Nucleation of superconductivity at a surface in a reversing magnetic field

The linearized Ginzburg–Landau operator H = −∂²/∂x² + (−i∂/∂y − A(x))² + V(x) acts in the continuum half-plane, with ∂ψ/∂x = 0 at x = 0. The field B = A′ is −1 for 0 < x < 1.5, 2 for 1.5 < x < 2.5 and 1 for x > 2.5, and A(0) = 0. V is 0.5 for 0 < x < 1.5, and otherwise 0. Enclose E, the bottom of the spectrum.

Bounds are rounded outwards (lower ones down, upper ones up), and the least values of G and the parabolas' minima are rounded down. Gaps come from the printed numbers.

Here A = −x, 2x − 4.5 and x − 2 in turn. For ψ = e^(iky)f(x), the potential for f is (A − k)² + V, with lowest level E(k).

From above, take f = 63 − 4x − 4x² on 0 < x < 3.5, and 0 elsewhere.
x | ∫f² | ∫f′² | ∫Af² | ∫A²f²
0 to 1.5 | 49023/10 | 168 | −134379/40 | 892053/280
1.5 to 2.5 | 22928/15 | 1216/3 | −15304/15 | 120716/105
2.5 to 3.5 | 4208/15 | 2368/3 | 640/3 | 18188/105
The best k is ⟨A⟩ ≈ −0.6208, with energy 0.2030 + 0.6718 − 0.3854 + 0.3652 (the last from V), so E ≤ 0.855.

At k = −0.6, for any continuous F, expanding ∫(f′ + Ff)² ≥ 0 bounds E(k) by the least of G = F′ − F² + (A + 0.6)² + V.
x | F | G | least
0 to 0.25 | 0.08x | 0.94 − 1.2x + 0.9936x² | 0.702
0.25 to 0.5 | −0.03 + 0.2x | 1.0591 − 1.188x + 0.96x² | 0.705
0.5 to 0.75 | −0.03 + 0.2x | 1.0591 − 1.188x + 0.96x² | 0.691
0.75 to 1 | −0.03 + 0.2x | 1.0591 − 1.188x + 0.96x² | 0.708
1 to 1.25 | 0.09 + 0.08x | 0.9319 − 1.2144x + 0.9936x² | 0.711
1.25 to 1.5 | 0.39 − 0.16x | 0.5479 − 1.0752x + 0.9744x² | 0.726
1.5 to 1.75 | −0.81 + 0.64x | 15.1939 − 14.5632x + 3.5904x² | 0.703
1.75 to 2 | −1.44 + x | 14.1364 − 12.72x + 3x² | 0.696
2 to 2.25 | −1.6 + 1.08x | 13.73 − 12.144x + 2.8336x² | 0.718
2.25 to 2.5 | −1.51 + 1.04x | 13.9699 − 12.4592x + 2.9184x² | 0.711
above 2.5 | −1.41 + x | 0.9719 + 0.02x | 1.021
The boundary term has the right sign, as F(0) = 0 ≥ 0, so E(−0.6) ≥ 0.691, against an uncertified estimate of 0.822.

Outside −4 ≤ k ≤ 3, |A − k| ≥ 2.5 for 0 ≤ x ≤ 2.5. Any zero of A − k then has 2.5 magnetic lengths of uniform field on each side. Cut out with Neumann ends, that oscillator starts above 0.98|B|, and the potential is higher everywhere else, so E(k) ≥ 0.98. In between, E(k) − k² is a minimum of functions linear in k, so it's concave and lies above its chords. Fine step potentials bound E(k) at each node:
k | E(k) ≥ | parabola below E back to the last node (rounded) | its minimum
−4 | 10.504 | – | –
−1 | 0.919 | k² + 1.8050k + 1.7240 | 0.919 at −1
−0.7 | 0.822 | k² + 1.3767k + 1.2957 | 0.822 at −0.7
−0.6 | 0.821 | k² + 1.2900k + 1.2350 | 0.818 at −0.65
0 | 1.104 | k² + 1.0717k + 1.1040 | 0.816 at −0.54
0.8 | 1.216 | k² − 0.6600k + 1.1040 | 0.995 at 0.33
1.5 | 1.056 | k² − 2.5286k + 2.5989 | 1.000 at 1.26
2.3 | 1.004 | k² − 3.8650k + 4.6035 | 0.868 at 1.93
3 | 1.000 | k² − 5.3057k + 7.9171 | 0.879 at 2.65
The weakest stretch, −0.6 to 0, gives E ≥ 0.816.

Finite elements at k = −0.647 give E ≤ 0.82017. Adding nodes where the bound is weakest, with each E(k) bounded to five places:
nodes | weakest k | lower | gap/max abs(B) | seconds
2 | 0.18 | −7.0 | 3.9 | 0.5
4 | −0.83 | 0.42 | 0.20 | 0.8
7 | −0.59 | 0.753 | 0.034 | 1
11 | −0.64 | 0.82004 | 6.5e-5 | 2
With 11 nodes, the parabolas stay above the unrounded upper bound outside [−0.7, −0.6], so any minimizing k lies there.

At k = −0.647, ⟨x⟩ ≈ 1.05, ⟨(A − k)²⟩ ≈ 0.272 and E″ ≈ 1.6, and the regions hold 0.7288, 0.2384 and 0.0328 of the state (uncertified). The band dips at least 0.179 below the bulk Landau level 1.